Bounds on the spread of a π₁ hole in BH₂CHCHCHCHCHCH₂

C₆H₉B is the planar all-trans zigzag BH₂–CH–CH–CH–CH–CH–CH₂, numbered 1 to 7 in that order. Its chain bonds lie in the yz plane at ±30° to +y, with the even atoms towards +z, and all its angles are 120°. It has B1–C2 = 1.54, C2–C3 = 1.37, C3–C4 = 1.45, C4–C5 = 1.37, C5–C6 = 1.45, C6–C7 = 1.35, B–H = 1.19 and C–H = 1.09 Å. Ĥ is the Coulomb Hamiltonian of 6 π electrons (44 more are frozen) in 7 orbitals: π₁² π₂² π₃² of Hartree–Fock (RHF) in cc-pVDZ, and the 4 virtual π combinations closest to the STO-3G space. Its rounded integrals define a finite-basis problem, not the continuum one. Energies are in eV, with totals counted from E(RHF) = −257.085 Eh. The Fock levels are π₁ −12.85, π₂ −10.87 (24% each on C3 and C6), π₃ −8.08 (23% on C2), π₄ 3.44 (26% on B1), π₅ 6.61 (33% on B1), π₆ 9.50 (24% on C6) and π₇ 11.25 (23% on C3). Percentages are uncertified weights of orbitals on atoms and, below, of vectors in excitations i → a of the RHF determinant (only the largest are listed).

ψ is the lowest of 490 ¹A′ states (in Cs). An electron is suddenly removed from π₁. Bound the probability F(t) that the ion is left less than t above ψ, from k Lanczos steps on the normalized hole state. Their diagonal and off-diagonal elements a_k and b_k are fixed by its first 2k energy moments (ψ comes from an untimed, verified diagonalization). Bounds are rounded outwards. Widths are taken from the printed bounds; other table entries, intermediate steps and diagnostics use unrounded values.

The π₁ spin orbital has occupation 0.9751, and its hole spreads over 490 ²A″ states with mean a₁ = 13.243, against Koopmans' 12.85. The variance, b₁² = 2.607², is 23% π₁ π₂ → π₄, 17% π₂ π₃ → π₄ and 14% π₁ π₃ → π₅. By Cantelli, F(9) ≤ 2.607²/(2.607² + 4.243²) ≈ 0.275 and F(21) ≥ 7.757²/(2.607² + 7.757²) ≈ 0.898.

With a₂ = 21.653 and b₂ = 5.802, the orthonormal polynomials at t = 15 are p₁ = 1.757/2.607 = 0.6740 and p₂ = (−6.653×0.6740 − 2.607)/5.802 = −1.2222. So a line at 15 can hold at most 1/(1 + 0.6740² + 1.2222²) ≈ 0.340. It does so when the Lanczos matrix is extended to 3×3 with the diagonal element 15 − 5.802×0.6740/(−1.2222) ≈ 18.2, which gives the rounded weights 0.6351 at 11.8, 0.3392 at 15 and 0.0256 at 26.3. By the Chebyshev–Markov–Stieltjes inequalities, its weight below t, without and with that line, encloses the true one: F(15) is in [0.635, 0.975]. No gap is needed.

The chain goes on with (a, b) = (26.4, 8.0), (32.6, 11.4), …, and 32 steps take 6 ms. The table bounds F(t), and its last row the most that any cell of a fine partition of the energy axis can hold:
t | k = 1 | k = 2 | k = 4 | k = 8 | k = 16 | k = 32
9 | [0, 0.275] | [0, 0.076] | [0, 0.008] | [0, 0.001] | [0, 0.001] | [0, 0.001]
11 | [0, 0.575] | [0, 0.332] | [0, 0.101] | [0, 0.017] | [0, 0.002] | [0, 0.001]
12 | [0, 0.815] | [0, 0.744] | [0, 0.675] | [0, 0.581] | [0, 0.142] | [0, 0.002]
13 | [0, 0.992] | [0.053, 0.959] | [0.406, 0.890] | [0.653, 0.832] | [0.773, 0.791] | [0.783, 0.784]
14 | [0.077, 1] | [0.405, 0.969] | [0.677, 0.910] | [0.742, 0.865] | [0.780, 0.804] | [0.784, 0.786]
15 | [0.312, 1] | [0.635, 0.975] | [0.756, 0.934] | [0.771, 0.914] | [0.782, 0.874] | [0.784, 0.820]
17 | [0.674, 1] | [0.807, 0.985] | [0.820, 0.979] | [0.849, 0.968] | [0.897, 0.953] | [0.936, 0.946]
21 | [0.898, 1] | [0.904, 1] | [0.938, 0.994] | [0.947, 0.990] | [0.954, 0.987] | [0.966, 0.981]
any one line | ≤ 1 | ≤ 0.95 | ≤ 0.86 | ≤ 0.80 | ≤ 0.79 | ≤ 0.79

Diagonalization (uncertified) finds the main lines 0.78 at 12.13 (73% π₁ hole), 0.097 at 15.13 (29% π₃² → π₅), 0.055 at 16.50 (52% π₂ π₃ → π₄) and 0.010 at 19.84 (19% π₁ π₂ → π₄). The widest interval left, at t = 15, is 0.13 eV from the line at 15.13. By k = 32, at least 21% of the π₁ hole is provably outside its strongest line.

For each hole, the same bounds on F at a window's two ends bound the weight in it:
hole | occupation | a₁ | b₁ | k | heaviest Ritz line | window | weight in it
π₁ | 0.975 | 13.24 | 2.61 | 32 | 0.783 at 12.13 | 10 to 14 | [0.784, 0.786]
π₂ | 0.967 | 11.46 | 2.37 | 32 | 0.824 at 10.64 | 9 to 13 | [0.825, 0.827]
π₃ | 0.949 | 8.90 | 2.52 | 32 | 0.947 at 8.35 | 6 to 10 | [0.946, 0.947]